Raising a 2-RDM bound without knowing the answer: 6 electrons in 6 orbitals of cyanoacetylene with its C2–C3 bond stretched to 2.20 Å

Cyanoacetylene (C₃HN, SMILES C#CC#N, with its heavy atoms numbered from the left), with its C2–C3 bond stretched from 1.37 to 2.20 Å. Bond lengths in Å: C1–C2 1.20; C3–N 1.15. We keep 6 electrons in 6 localized RHF/6-31G orbitals, and freeze the other 20. Filled in the mean field: 1 = σ(C2–C3), 2 = π(C3–N), 3 = π(C1–C2). Empty: 4 = σ*(C2–C3), 5 = π*(C1–C2), 6 = π*(C3–N).

H = Σ h_pq E_pq + ½ Σ (pq|rs)(E_pq E_rs − δ_qr E_ps), where E_pq = a_p†a_q + b_p†b_q, and a and b annihilate up and down electrons. Our bounds are for this finite model, defined by these rounded integrals, with h_pq = h_qp, (pq|rs) = (qp|rs) = (rs|pq) and all others zero. Repulsion integrals under 3 were replaced by their mean field. All energies are in millihartree.
h11 = −2386, h22 = −1984, h33 = −1860, h44 = −2136, h55 = −1528, h66 = −1658, h14 = 23, h23 = −21, h25 = −5, h26 = −188, h35 = 227, h36 = 2, h56 = 11
(11|11) = 524, (11|22) = 326, (11|33) = 305, (11|44) = 531, (11|55) = 320, (11|66) = 359, (22|22) = 524, (22|33) = 157, (22|44) = 324, (22|55) = 160, (22|66) = 529, (33|33) = 481, (33|44) = 348, (33|55) = 488, (33|66) = 167, (44|44) = 578, (44|55) = 367, (44|66) = 358, (55|55) = 516, (55|66) = 170, (66|66) = 556
(12|12) = 17, (13|13) = 13, (14|14) = 173, (15|15) = 20, (16|16) = 30, (24|24) = 13, (26|26) = 162, (34|34) = 16, (35|35) = 144, (45|45) = 25, (46|46) = 23
(11|14) = −22, (11|23) = 7, (11|26) = 95, (11|35) = −89, (11|56) = 6, (22|14) = −100, (22|25) = 13, (22|26) = −37, (22|35) = −29, (22|36) = 12, (33|14) = 99, (33|25) = −8, (33|26) = 28, (33|35) = −5, (33|36) = −15, (33|56) = 5, (44|14) = 18, (44|23) = 6, (44|26) = 90, (44|35) = −110, (44|56) = 9, (55|14) = 109, (55|25) = −9, (55|26) = 29, (55|36) = −15, (55|56) = 5, (66|14) = −116, (66|25) = 13, (66|26) = −24, (66|35) = −33, (66|36) = 12
(12|13) = 4, (12|15) = −4, (12|16) = 22, (12|24) = −14, (12|45) = −4, (12|46) = −19, (13|15) = −15, (13|16) = 5, (13|34) = 14, (13|45) = −17, (13|46) = −4, (14|25) = −7, (14|26) = −42, (14|35) = −43, (14|36) = −9, (15|16) = −4, (15|34) = −16, (15|45) = 21, (15|46) = 3, (16|24) = −18, (16|45) = −3, (16|46) = −25, (23|26) = 5, (23|35) = −4, (24|46) = 16, (26|35) = −10, (26|56) = 5, (34|45) = −19, (35|56) = −6, (45|46) = 3

We want a good lower bound on the energy E of the lowest singlet, and will compare with a trial state only at the end. The variational 2-RDM (two-electron reduced density matrix) lower bound, or bootstrap, is a semidefinite program. Its unknowns are the one- and two-body moments (expectation values), and it minimizes ⟨H⟩ under conditions that the true state meets. The moments that it finds, the minimizer, need not be those of any state. They can be taken real, and averaged over spin rotations and the changes of orbitals' signs that leave H unchanged. We start with the sum rules ⟨N⟩ = 6, ⟨E_pq N⟩ = 6⟨E_pq⟩ and ⟨S²⟩ = 0, and with ⟨O†O⟩ ≥ 0 for every O that removes two electrons (the P condition), adds two (Q) or moves one (G). At each step we try further conditions, going on to larger ones, up to a limit, if none gains much. We shortlist them by their results, and from that list keep the cheapest that gains at least two thirds as much as the best.

For orbital 1, say, α1 = a1†a1, β1 = b1†b1, α1′ = 1 − α1, n1 = E11, m1 = 2 − n1, S1 is its spin, and z1, s1 and d1 project on zero, single and double occupation. Numbers are computed in floating point unless they are called proved. Proved bounds are rounded outwards. Unproved energies and gains can be off by 1 in their last digit, as we round them so that they add up. Working uses the printed numbers, an expectation value given without working uses the unrounded moments, and a 0 may be a small number rounded.

Step 1. P, Q and G give −7955.573. We show a few of the moments, rounded, in units of 10⁻⁴.
moment | meaning | minimizer
n4 | electrons in σ*(C2–C3) | 1295
m1 | holes in σ(C2–C3) | 1218
m2 | holes in π(C3–N) | 861
m1n4 | holes in σ(C2–C3) times electrons in σ*(C2–C3) | 2386
m2n6 | holes in π(C3–N) times electrons in π*(C3–N) | 1648
m3n5 | holes in π(C1–C2) times electrons in π*(C1–C2) | 1547
S4·S5 | spin correlation of σ*(C2–C3) and π*(C1–C2) | −60
S1·S3 | spin correlation of σ(C2–C3) and π(C1–C2) | −38
S4·S6 | spin correlation of σ*(C2–C3) and π*(C3–N) | −35
E41² | a pair from σ(C2–C3) to σ*(C2–C3) | −4462
E62² | a pair from π(C3–N) to π*(C3–N) | −3810
E53² | a pair from π(C1–C2) to π*(C1–C2) | −3677

Erdahl's T1 condition is ⟨O†O + OO†⟩ ≥ 0 for any sum O of products of three annihilators. The three-body terms cancel. T2 is like T1, but for products of a creator followed by two annihilators. The negative eigenvalues of the whole T1 matrix, over spin orbitals, add up to −2425 in those units, with most weight on products of the orbitals 126 (15%), 345 (12%), 146 (10%) and 145 (7%). Those of T2 add up to −12621, led by 4†26 (5%), 1†14 (4%), 2†14 (4%) and 6†26 (3%).

To find the numbered tests, we scan thousands of simple inequalities at the minimizer, and pick a few that it breaks, favouring short ones with a large estimated gain.

(1) This tests the amplitude for moving two electrons from π(C3–N) and σ*(C2–C3) to σ(C2–C3) and π*(C3–N) with the T2 operators u = b6†a2a6, v = b3†a2a3 and w = b4†a1a6, writing (u,v) for ⟨u†v + vu†⟩.
(u,u) = ⟨α2α6β6′ + α2′α6′β6⟩ = ⟨½ n6 − d6 + ⅔ S2·S6⟩ = ½(837) − 405 + ⅔(−1) ≈ 12.8
(v,v) = ⟨α2α3β3′ + α2′α3′β3⟩ = ⟨½ m3 − z3 + ⅔ S2·S3⟩ = ½(836) − 380 + ⅔(2) ≈ 39
(w,w) = ⟨α1β4′α6 + α1′β4α6′⟩ = ⟨½ n6 + ¼ m1n4 − ¼ m1n6 − ¼ n4n6 + ⅓ S1·S4 + ⅓ S1·S6 + ⅓ S4·S6⟩ = ½(837) + ¼(2386) − ¼(442) − ¼(407) + ⅓(−19) + ⅓(18) + ⅓(−35) ≈ 791
(u,v) = ⟨−a3†b6†b3a6⟩ = ⟨⅔ S3·S6⟩ = ⅔(−18) = −12
(u,w) = ⟨−a1†b6†b4a2⟩ = ⟨−⅓ E12E64 − ⅙ E62E14⟩ = −⅓(861) − ⅙(−324) = −233
(v,w) = 0
For O = 5u + v + w, (O,O) = 25(12.8) + 39 + 791 + 10(−12) + 10(−233) + 2(0) = −1300, which is impossible.

(2) An odd number of electrons in σ*(C2–C3) leaves a net spin. With Y = n4 − 1 and T = S4 + 2 S5, Y + 2Tz is odd, so its square is at least 1, and averaging over rotations gives 3Y² + 4T² ≥ 3.
⟨Y²⟩ = ⟨1 − n4 + 2 d4⟩ = 10000 − 1295 + 2(565) = 9835
⟨T²⟩ = ⟨¾ s4 + 3 s5 + 4 S4·S5⟩ = ¾(165) + 3(47) + 4(−60) = 24.75
⟨3Y² + 4T² − 3⟩ = 3(9835) + 4(24.75) − 30000 = −396, which is impossible.

(3) The spin of π*(C3–N) can't pair fully with π(C1–C2) and σ*(C2–C3) at once. They have spin j ≤ 1, and its product with a spin ½ is at least −(j + 1)/2. So S6·(S3 + S4) ≥ −s6.
⟨s6 + S3·S6 + S4·S6⟩ = 26 + (−18) + (−35) = −27, which is impossible.

Braces limit O to some orbitals. Three sets in braces give the orbitals for each of O's three factors. Doublet or quartet limits O to that spin. We can ask that a few orbitals have a positive reduced density matrix, with only the electron numbers and spins that the other orbitals can complete. Its higher moments are new unknowns, shared with any other condition on those orbitals.
A condition's cost is its number of Lagrange multipliers: one for an equation or inequality, and r(r + 1)/2 for each spin block with r rows, which makes 2034 for P, Q and G. Its least eigenvalue is that of its matrix at the current minimizer, in the moments' units, with a row for each distinct product of operators. Its gain is the rise in the bound when we add it and solve again. A density matrix has a row for each allowed state. Higher moments are chosen to make the least eigenvalue as large as possible, even where kept conditions share them.
To search for good orbitals for a type of condition, we estimate the gains of many choices, solve with up to three of the most promising, and list the best. Other candidates may just take the orbitals of a numbered test. In all we solve with 21 conditions, and list 11.
condition | cost | least eigenvalue | gain
(3) alone | 1 | – | 0.172
(1) alone | 1 | – | 1.394
(2) alone | 1 | – | 0.138
quartet T2 on {4,5} | 3 | −16 | 0.138
(1) with any coefficients | 6 | −53 | 1.439
quartet T1 on {1,2,4,6} | 10 | −16 | 0.060
density matrix of {4,5} | 15 | −4.1 | 0.138
T1 on {1,2,6} | 37 | −35 | 0.530
T2 on {4,5} | 39 | −16 | 0.138
quartet T2 on {1,2,4,6}†{2,6}{4,6} | 78 | −55 | 1.090
density matrix of {3,4,6} | 105 | −1.1 | 0.248
We keep (1) alone, and the bound rises to −7954.179.

Step 2. From here on we mostly pick moments that have changed a lot, or that a test below depends on.
moment | meaning | last minimizer | minimizer
d4 | σ*(C2–C3) doubly occupied | 565 | 541
S1·S5 | spin correlation of σ(C2–C3) and π*(C1–C2) | 11 | 20
S2·S3 | spin correlation of π(C3–N) and π(C1–C2) | 2 | −30
S4·S6 | spin correlation of σ*(C2–C3) and π*(C3–N) | −35 | −73
E42² | a pair from π(C3–N) to σ*(C2–C3) | 555 | −191

The negative eigenvalues of T1 add up to −2375, led by 146 (12%), 126 (10%), 235 (9%) and 135 (9%). Those of T2 add up to −10888, led by 1†14 (4%), 4†26 (4%), 2†14 (3%) and 5†35 (3%).

(4) W = S4·S5 − S1·S5 vanishes unless π*(C1–C2) has an unpaired electron. If only orbital 4 has one too, W ≥ −¾, and if only 1 has, W ≥ −¼. If both have, W is 0 in the quartet and ±½√3 in the doublets. So, rounding down, W ≥ −⅞ s5.
⟨⅞ s5 + S4·S5 − S1·S5⟩ = ⅞(41) + (−42) − 20 ≈ −26.1, which is impossible.

(5) X = n4 − m1, the electrons in σ(C2–C3) and σ*(C2–C3) less 2, takes integer values, so X² ≥ X.
⟨X⟩ = ⟨n4 − m1⟩ = 1285 − 1196 = 89
⟨X²⟩ = ⟨m1 + n4 + 2 z1 + 2 d4 − 2 m1n4⟩ = 1196 + 1285 + 2(555) + 2(541) − 2(2334) = 5
⟨½X(X − 1)⟩ = ½(5) − ½(89) = −42, which is impossible.

We solve with 18 conditions, and list 9.
condition | cost | least eigenvalue | gain
(1) with any coefficients | 6 | −2.5 | 0.045
(5) for every choice of orbitals | 15 | – | 0.217
T2 on {4,5} | 39 | −7.7 | 0.017
quartet T2 on {2,4,6} | 45 | −28 | 0.125
quartet T2 on {1,4,5,6}†{3,5}{4,5} | 78 | −42 | 0.331
density matrix of {1,4,5} | 105 | −2.2 | 0.407
(4) for every choice of orbitals | 120 | – | 0.066
T1 on {1,3}{1,4,5}{3,4,5} | 181 | −65 | 2.207
T1 on {1,3,4,5} | 220 | −67 | 2.265
The last addition has cut the gain of (1) with any coefficients from 1.439 to 0.045. We keep T1 on {1,3}{1,4,5}{3,4,5}, and the bound rises to −7951.972.

Step 3.
moment | meaning | last minimizer | minimizer
n5 | electrons in π*(C1–C2) | 783 | 740
m2m3 | holes in π(C3–N) times holes in π(C1–C2) | 385 | 271
S1·S6 | spin correlation of σ(C2–C3) and π*(C3–N) | 4 | −18
S2·S3 | spin correlation of π(C3–N) and π(C1–C2) | −30 | −5
E41E53 | electrons from σ(C2–C3) to σ*(C2–C3) and from π(C1–C2) to π*(C1–C2) | 976 | 1041

The negative eigenvalues of T1 add up to −1957, led by 146 (17%), 235 (15%), 246 (10%) and 126 (7%). Those of T2 add up to −8631, led by 2†14 (5%), 6†35 (4%), 1†14 (4%) and 2†26 (4%).

(6) An odd number of electrons in π(C3–N), π(C1–C2) and π*(C1–C2) leaves a net spin. With Y = m2 + m3 − n5 − 1 and T = S2 − S3 + S5, Y + 2Tz is odd, so 3Y² + 4T² ≥ 3.
⟨Y²⟩ = ⟨1 − m2 − m3 + 3 n5 + 2 z2 + 2 z3 + 2 d5 + 2 m2m3 − 2 m2n5 − 2 m3n5⟩ = 10000 − 826 − 831 + 3(740) + 2(398) + 2(361) + 2(329) + 2(271) − 2(411) − 2(1452) = 9555
⟨T²⟩ = ⟨¾ s2 + ¾ s3 + ¾ s5 − 2 S2·S3 + 2 S2·S5 − 2 S3·S5⟩ = ¾(30) + ¾(108) + ¾(82) − 2(−5) + 2(−7) − 2(−2) = 165
⟨3Y² + 4T² − 3⟩ = 3(9555) + 4(165) − 30000 = −675, which is impossible.

(7) X = m3 − n5, or 2 less the electrons in π(C1–C2) and π*(C1–C2), takes integer values, so X² ≥ X.
⟨X⟩ = ⟨m3 − n5⟩ = 831 − 740 = 91
⟨X²⟩ = ⟨m3 + n5 + 2 z3 + 2 d5 − 2 m3n5⟩ = 831 + 740 + 2(361) + 2(329) − 2(1452) = 47
⟨½X(X − 1)⟩ = ½(47) − ½(91) = −22, which is impossible.

We solve with 16 conditions, and list 10.
condition | cost | least eigenvalue | gain
(7) alone | 1 | – | 0.135
(6) alone | 1 | – | 0.066
(7) for every choice of orbitals | 15 | – | 0.135
T1 on {1,2,6} | 37 | −23 | 0.467
quartet T2 on {3,5,6} | 45 | −34 | 0.108
density matrix of {2,3,5} | 105 | −2.9 | 0.355
quartet T1 | 210 | −40 | 0.320
T1 on {1,3,4,5} | 220 | −4.8 | 0.058
T2 on {2,4,6} | 423 | −30 | 0.180
T1 on {4,6}{1,2,4}{1,2,5,6} | 480 | −66 | 1.627
We keep T1 on {4,6}{1,2,4}{1,2,5,6}, and the bound rises to −7950.345.

Step 4.
moment | meaning | last minimizer | minimizer
m2m3 | holes in π(C3–N) times holes in π(C1–C2) | 271 | 609
m3n6 | holes in π(C1–C2) times electrons in π*(C3–N) | 317 | 608
n5n6 | electrons in π*(C1–C2) times electrons in π*(C3–N) | 437 | 555
E63 | an electron from π(C1–C2) to π*(C3–N) | 89 | −47
E63m3 | an electron from π(C1–C2) to π*(C3–N), times holes in π(C1–C2) | −56 | −79

The negative eigenvalues of T1 add up to −1558, led by 345 (11%), 246 (10%), 126 (8%) and 135 (7%). Those of T2 add up to −7604, led by 5†35 (4%), 6†26 (4%), 1†14 (3%) and 3†35 (2%).

(8) This tests the amplitude for moving two electrons from π(C1–C2) and σ*(C2–C3) to σ(C2–C3) and π*(C1–C2) with the T2 operators u = b3†a3b5, v = b6†a3b5, w = b1†a3b4 and x = b2†a3b6.
(u,u) = ⟨α3β3′β5 + α3′β3β5′⟩ = ⟨½ m3 − z3 − ⅔ S3·S5⟩ = 50
(v,v) = ⟨α3β5β6′ + α3′β5′β6⟩ = ⟨½ n5 − ¼ m3n5 + ¼ m3n6 − ¼ n5n6 − ⅓ S3·S5 + ⅓ S3·S6 − ⅓ S5·S6⟩ = 12
(w,w) = ⟨β1′α3β4 + β1α3′β4′⟩ = ⟨½ m3 − ¼ m1m3 + ¼ m1n4 − ¼ m3n4 + ⅓ S1·S3 − ⅓ S1·S4 − ⅓ S3·S4⟩ = 795
(x,x) = ⟨β2′α3β6 + β2α3′β6′⟩ = ⟨½ m3 − ¼ m2m3 + ¼ m2n6 − ¼ m3n6 + ⅓ S2·S3 − ⅓ S2·S6 − ⅓ S3·S6⟩ = 489
(u,v) = ⟨b6†b3α3′ − b6†b3β5⟩ = ⟨½ E63m3 − ⅙ E63n5 + ⅙ E53E65⟩ = −41
(u,w) = ⟨−b1†b5†b4b3⟩ = ⟨−⅙ E13E54 + ⅙ E53E14⟩ = −182
(u,x) = ⟨−b3†b6†b5b2⟩ = ⟨−⅙ E32E65 + ⅙ E62E35⟩ = −40
(v,w) = ⟨b4†b6†b5b1⟩ = ⟨⅙ E41E65 − ⅙ E61E45⟩ = −1
(v,x) = 0
(w,x) = ⟨−b1†b6†b4b2⟩ = ⟨−⅙ E12E64 + ⅙ E62E14⟩ = −185
For O = 7u + 5v + 2w + x, (O,O) = 49(50) + 25(12) + 4(795) + 489 + 70(−41) + 28(−182) + 14(−40) + 20(−1) + 10(0) + 4(−185) = −2867, which is impossible.

We solve with 18 conditions, and list 10.
condition | cost | least eigenvalue | gain
(8) alone | 1 | – | 0.106
T1 on {1,2,6} | 37 | −0.28 | 0.000
quartet T1 | 210 | −43 | 0.270
quartet T2 on {3,4,5,6} | 300 | −29 | 0.305
T2 on {4,5,6} | 423 | −22 | 0.140
T1 on {1,3,4,5,6} | 875 | −50 | 0.842
T1 on {1,2,3}{4,5,6}{3,4,5,6} | 1023 | −68 | 0.762
T1 on {1,3,4}{1,3,4,6}{2,3,4,5,6} | 1411 | −66 | 0.970
density matrices of {1,3,4,5} and {1,4,5,6} | 1720 | −0.92 | 1.538
T2 on {1,3,4,6}†{2,6}{1,2,3,5,6} | 2486 | −82 | 0.918
We keep the density matrices of {1,3,4,5} and {1,4,5,6}, and the bound rises to −7948.807.

Step 5.
moment | meaning | last minimizer | minimizer
m3 | holes in π(C1–C2) | 813 | 751
m3n4 | holes in π(C1–C2) times electrons in σ*(C2–C3) | 339 | 218
S3·S6 | spin correlation of π(C1–C2) and π*(C3–N) | −17 | −2
E41² | a pair from σ(C2–C3) to σ*(C2–C3) | −4251 | −4295
E12E64 | electrons from π(C3–N) to σ(C2–C3) and from σ*(C2–C3) to π*(C3–N) | 761 | 714

The negative eigenvalues of T1 add up to −1067, led by 135 (10%), 246 (9%), 126 (9%) and 345 (9%). Those of T2 add up to −5056, led by 5†35 (5%), 6†26 (5%), 2†26 (3%) and 3†35 (3%).

We solve with 6 conditions, and list 4.
condition | cost | least eigenvalue | gain
quartet T1 | 210 | −27 | 0.264
T1 on {1,3,4}{1,3,4,6}{2,3,4,5,6} | 1411 | −55 | 0.543
T2 on {2,3,5,6} | 2380 | −107 | 0.144
all of T1 | 2695 | −60 | 0.859
We keep all of T1, and the bound rises to −7947.948.

Step 6.
moment | meaning | last minimizer | minimizer
m2m3 | holes in π(C3–N) times holes in π(C1–C2) | 624 | 434
m3n6 | holes in π(C1–C2) times electrons in π*(C3–N) | 627 | 437
n5n6 | electrons in π*(C1–C2) times electrons in π*(C3–N) | 619 | 432
E54² | a pair from σ*(C2–C3) to π*(C1–C2) | 117 | 86
E52E63 | electrons from π(C3–N) to π*(C1–C2) and from π(C1–C2) to π*(C3–N) | −44 | 11

The negative eigenvalues of T2 add up to −997, led by 6†26 (10%), 5†35 (9%), 2†26 (5%) and 3†35 (4%).

We solve with 6 conditions, and list 4.
condition | cost | least eigenvalue | gain
density matrices of {2,3,5}, {2,3,6}, {2,5,6} and {3,5,6} | 420 | −4.9 | 0.073
quartet T2 on {1,3,4,6}†{1,3,4,5,6}{2,3,4,5,6} | 1830 | −6.6 | 0.122
T2 on {1,2,4,6} | 2380 | −2.2 | 0.015
T2 on {1,2,3,4,5,6}†{4,5,6}{1,2,4,5,6} | 9486 | −33 | 0.261
We keep T2 on {1,2,3,4,5,6}†{4,5,6}{1,2,4,5,6}, and the bound rises to −7947.687.

We stop here, as the conditions' gains have become small next to their total so far.

How much is still missing? The bound has risen by 7.886, while the sum of T2's negative eigenvalues, in units of 10⁻⁴, has gone from −12621 to −242. But that sum can't see what T2 itself misses, so a small one doesn't mean a small gap. To know, we need an upper bound.
A configuration lists the number of electrons in each orbital. The upper bound comes from a trial state, here the lowest singlet eigenvector, at −7946.734. Its main configurations, with their weights rounded down, are 222000 87.4%, 022200 4.4%, 202002 3.0%, 220020 2.8%, 112101 0.72%, 121110 0.66%. So the gap was 8.839 and is now 0.953, with 89% of it closed.

T2′ extends T2 by letting each of its two squares add its own single annihilators, on any of the same orbitals, to O.
These six additions cost 14563. Leaving out each addition in turn would lose 0.000, 0.000, 0.000, 0.493, 0.305 and 0.261. So T1 on {4,6}{1,2,4}{1,2,5,6}, for one, could now be dropped. For comparison, P, Q and G would leave 1.938 with all of T1 at a cost of 2695, or 0.302 with all of T2′ at a cost of 30201.

For the conditions that we kept, the Lagrange multipliers write H as a constant plus terms with nonnegative expectation values (a sum-of-squares certificate, too long to print). Rounding them and the trial state, checking in exact arithmetic and rounding the result outwards proves −7947.687 ≤ E ≤ −7946.733.
Evaluating the certificate in the trial state shows where the remaining gap is, rounded so as to add up: 0.088 in P, 0.079 in Q, 0.290 in G, 0.090 in the density matrices of {1,3,4,5} and {1,4,5,6}, 0.144 in all of T1 and 0.262 in T2 on {1,2,3,4,5,6}†{4,5,6}{1,2,4,5,6}. The other conditions have under 0.001 each.